Eight s and d bosons between the U(5), O(6) and SU(3) limits: the lowest L = 0 level

In the interacting boson model of a nucleus, eight bosons occupy one s and five d states. With n_d the number of d bosons, d̃_m = (−1)^m d_(−m) and T_k = [d† × d̃] coupled to rank k,
H = 15 n_d − Q·Q + 2 T₃·T₃, Q = d†s + s†d̃ − 0.8 (√7/2) T₂,
in units of the quadrupole strength. Bound E, the lowest energy with angular momentum L = 0.

After allowing for any numerical error, bounds are rounded outwards (lower ones down, upper ones up), and gaps come from the printed numbers. In the pair matrices, diagonal elements are rounded down, and the others away from zero.

Q = 0.2 Q′ + 0.8 Q″ mixes generators of O(6) and SU(3), so Q·Q = 0.2 Q′·Q′ + 0.8 Q″·Q″ − 0.28 T₂·T₂. In the labels σ of O(6) and τ of O(5), Q′·Q′ = σ(σ + 4) − τ(τ + 3), while Q″·Q″ = C/2 − 3L(L + 1)/8 with the SU(3) Casimir C = λ² + μ² + λμ + 3λ + 3μ, and T₂·T₂ = [4n_d(n_d + 5) − 4τ(τ + 3) + L(L + 1)]/14. Also T₃·T₃ = τ(τ + 3)/2 − L(L + 1)/10. So at L = 0, H = f − 0.2 σ(σ + 4) − 0.4 C, with f = 15.4 n_d + 0.08 n_d² + 1.12 τ(τ + 3), and E is at least the sum of the parts' minima. This L allows τ = 0, 3, 6 with n_d = τ, τ + 2, …, and f is least at n_d = 0, τ = 0. With σ ≤ 8 and C ≤ 16·19 (at λ = 16, μ = 0), E ≥ 0 − 19.2 − 121.6 ≥ −140.80. The first two parts both conserve τ, and together are tridiagonal in n_d, since σ(σ + 4) = 8·12 − P†P with P = d̃·d̃ − s². At τ = 0 the diagonal is (−8, 19.92, 51.68, 87.28, 126.72) and the off-diagonal −0.2·(√560, √840, √648, √176), with no eigenvalue below −8.80. Next, τ = 3 has none below 51.36 and τ = 6 none below 136.89. So E ≥ −8.80 − 121.6 ≥ −130.40.

H is also a sum over 28 pairs, once one-body terms are shared among 7 partners. On the pair states (s², d²) of spin 0, (sd, d²) of spin 2 and d² of spin 4, the pair Hamiltonian, rounded so that its lowest eigenvalues can only fall, is [−1.4286, −4.4722; −4.4722, −3.36], [−0.4743, 2.9934; 2.9934, 8.16] and 4.24, with lowest eigenvalues ≥ −6.9696, −1.4106 and 4.24. So E ≥ 28·(−6.9696) ≥ −195.15. Fixing ⟨L·L⟩ = 0 gives −103.88. That optimum is no state, since its unrounded moments give ⟨|d†s − s†d̃|²⟩ ≈ −54 and ⟨T₃·T₃⟩ ≈ −8.4.

Squares of one-body operators can't be negative, so they can be subtracted from H first, as can any multiple of L·L, which vanishes in this sector. The best choice, rounded, is O₁†·O₁ + 1.2 T₃·T₃ + 0.639 L·L, with O₁ = −0.39 d†s + 0.7 s†d̃ + 0.14 (√7/2) T₂. The pair matrices become [−1.6459, −3.2513; −3.2513, 5.8741], [−2.0877, 2.9122; 2.9122, 8.3634] and −2.8569, with lowest eigenvalues ≥ −2.8567, −2.8444 and −2.8569. So E ≥ 28·(−2.8569) ≥ −80.00. Unrounded, the bound is −79.85. Reoptimized, it falls to −82.61 without the squares of rank 2 and −80.38 without T₃·T₃, while any other one kind can be left out to these digits.

The lowest L = 0 states of the three symmetry limits, and diagonalization (105 states), give upper bounds. The relaxations' moments are uncertified.
source | bound on E | ⟨n_d⟩ | ⟨n_d²⟩ | ⟨Q·Q⟩ | ⟨T₃·T₃⟩
U(5) vibrator | ≤ −39.99 | 0 | 0 | 40.00 | 0
O(6) γ-soft rotor | ≤ −58.16 | 3.11 | 12.06 | 104.84 | 0.00
SU(3) rotor | ≤ −50.07 | 4.98 | 26.80 | 133.93 | 4.59
diagonalization | ≤ −75.31 | 2.43 | 8.49 | 114.17 | 1.18
with squares (20 ms) | ≥ −79.85 | 2.65 | 10.40 | 119.60 | 0.00
pairs and L·L (10 ms) | ≥ −103.88 | 2.79 | 22.33 | 128.99 | −8.37
So −79.85 ≤ E ≤ −75.31, with the lower bound from the unrounded squares, which aren't printed. Relative to the quadrupole energy 114.17, the gaps are 57% for the separate Casimirs, 48% for the tridiagonal bound, 25% for pairs with ⟨L·L⟩ fixed and 4.0% with squares.

Two lower bounds and the upper bound, for even L up to 8:
L | tridiagonal | with squares | E ≤
0 | −130.40 | −79.85 | −75.31
2 | −112.50 | −75.93 | −68.04
4 | −90.76 | −66.16 | −54.54
6 | −65.20 | −50.49 | −35.82
8 | −35.87 | −29.09 | −12.53
E(2) − E(0) lies between −0.62 and 11.81, so these bounds don't order the two.